Free energy of the Ising antiferromagnet in a field on the kagome lattice

The infinite kagome lattice has sites A, B and C in each cell (x,y). The bonds are A–B, A–B(−1,0), A–C, A–C(0,−1), B–C, B–C(1,−1) and their translates, where a bare letter means cell 0. Each site has a spin + or −, and δᵢⱼ is 1 for equal spins and 0 otherwise, while uᵢ is 1 for + and 0 for −. The Boltzmann weight has a factor (1/2)^δᵢⱼ for each bond and 3^uᵢ for each site. Up to a shift of the energy's zero, that is H = −ΣJσᵢσⱼ − hΣσᵢ with βJ = −0.347 and βh = 0.549. Z sums these weights on a box of N sites with free boundaries. Bound p = lim (ln Z)/N, which is −βf per site.

Bounds are rounded outwards (lower ones down, upper ones up). Gaps and percentages come from the printed numbers.

Give the states +, − independent probabilities (8/13, 5/13) on every site. By Gibbs–Bogoliubov, p is at least any state's entropy plus its mean log weight, here 0.66628 + (178/169) ln(1/2) + (8/13) ln 3, so p ≥ 0.6122.

Order the sites by y, then x, then letter, and write the weight as a product of one factor W per site, which depends on that site and on a few earlier ones, its shield. Summing over the last site turns its W into a number R(shield), and so on backwards, so each site multiplies Z by between min R and max R. Moving a positive factor from some sites in one W to their translates in another leaves p unchanged, and can make R more even. Each site is numbered 0, and its shield 1, 2, … is the first k of its list.
A: B(−1,0), C(0,−1), C(1,−1), C(−1,0), C(2,−1), C(−2,0), C(3,−1), C(−3,0), C(4,−1), C(−4,0)
B: A, C(1,−1), C(2,−1), C(−1,0), C(3,−1), C(−2,0), C(4,−1), C(−3,0), C(5,−1), C(−4,0)
C: B, A, C(−1,0), C(2,−1), C(−2,0), C(1,−1), C(3,−1), C(−3,0), C(4,−1), C(−4,0)

With nothing moved, only the sites that interact with site 0 matter.
A: W = (1/2)^(δ₀₁ + δ₀₂) · 3^u₀, so R(++) = 3/4 + 1 = 7/4, R(+−) = R(−+) = 3/2 + 1/2 = 2, R(−−) = 3 + 1/4 = 13/4.
B: W = (1/2)^(δ₀₁ + δ₀₂) · 3^u₀, so R(++) = 3/4 + 1 = 7/4, R(+−) = R(−+) = 3/2 + 1/2 = 2, R(−−) = 3 + 1/4 = 13/4.
C: W = (1/2)^(δ₀₁ + δ₀₂) · 3^u₀, so R(++) = 3/4 + 1 = 7/4, R(+−) = R(−+) = 3/2 + 1/2 = 2, R(−−) = 3 + 1/4 = 13/4.
Hence 7/4 × 7/4 × 7/4 ≤ e^(3p) ≤ 13/4 × 13/4 × 13/4, and 0.559 ≤ p ≤ 1.179.

At k = 2, move factors from 1,2 of A to 0,2 of B; 1,2 of C to 0,1 of B; 1 of A to 0 of B; 2 of A to 0 of C; 1 of B to 0 of A; 2 of C to 0 of A and 1 of C to 0 of B.
A: W = (1/2)^(δ₀₁ + δ₀₂) · 3^u₀ · (9/11)^δ₁₂ · (14/11)^(u₁ + u₂) · (32/33)^u₀ · (7/9)^u₀, so R(++) = 0.750 + 1.325 = 2.075, R(+−) = R(−+) = 1.440 + 0.636 = 2.076, R(−−) = 1.851 + 0.205 = 2.056.
B: W = (1/2)^(δ₀₁ + δ₀₂) · 3^u₀ · (11/9)^δ₀₂ · (17/14)^δ₀₁ · (11/14)^u₀ · (33/32)^u₁ · (7/9)^u₀, so R(++) = 0.7015 + 1.0313 ≈ 1.733, R(+−) = 1.148 + 0.630 = 1.778, R(−+) = 1.1204 + 0.6071 ≈ 1.728, R(−−) = 1.833 + 0.371 = 2.204.
C: W = (1/2)^(δ₀₁ + δ₀₂) · 3^u₀ · (14/17)^δ₁₂ · (11/14)^u₀ · (9/7)^(u₁ + u₂), so R(++) = 0.8022 + 1.3613 ≈ 2.164, R(+−) = R(−+) = 1.515 + 0.643 = 2.158, R(−−) = 1.941 + 0.206 = 2.147.
Hence, rounding outwards, 2.055 × 1.727 × 2.147 ≤ e^(3p) ≤ 2.077 × 2.205 × 2.164, and 0.676 ≤ p ≤ 0.765.

Next, arbitrary moved factors are optimized for each side separately, the lower one by a local search. The upper bound is then the Markov entropy decomposition, which replaces the entropy per site by that of a site given its shield. Gaps are relative to Δ = p − 0.5493, the gain over uniformly random states, which is 0.148 at the midpoint of the best bounds.
k | shield states | p ≥ | p ≤ | gap/Δ | time
2 | 12 | 0.685 | 0.714 | 20% | 0.1 s
3 | 24 | 0.6954 | 0.6989 | 2.4% | 0.1 s
4 | 48 | 0.6963 | 0.6985 | 1.5% | 0.1 s
5 | 96 | 0.69698 | 0.69765 | 0.45% | 0.2 s
6 | 192 | 0.69728 | 0.69743 | 0.10% | 0.2 s
7 | 384 | 0.697329 | 0.697361 | 0.022% | 0.3 s
8 | 768 | 0.697342 | 0.697353 | 0.0074% | 1 s
9 | 1,536 | 0.6973457 | 0.6973480 | 0.0016% | 5 s
10 | 3,072 | 0.69734664 | 0.69734740 | 0.00051% | 37 s

Adding C(1,−1) for A, C(2,−1) for B and C(−1,0) for C at k = 3 divides the gap by 8.3, while adding C(−1,0) for A, C(−1,0) for B and C(2,−1) for C at k = 4 removes 37% of it. The Bethe approximation, 0.7177, lies 14% of Δ above the best upper bound. At k = 7, the upper bound is 1.179 with nothing moved, 0.8110 with one-site factors, 0.698180 with pairs, 0.697372 with triples and 0.697361 with four-site factors, as with all factors.

The local distribution that attains the k = 10 upper bound has, uncertified, ⟨δᵢⱼ⟩ = 0.411 and ⟨uᵢ⟩ = 0.600, against 0.527 and 0.615 in the product state. With the weight 3^(uᵢ) changed to w^(uᵢ), w = 500/167 gives p ≤ 0.69614788 and w = 1503/500 gives p ≤ 0.69854727. As p is convex in ln w, with slope ⟨uᵢ⟩, chords to p ≥ 0.69734664 prove 0.59997 ≤ ⟨uᵢ⟩ ≤ 0.60092, averaged over sites.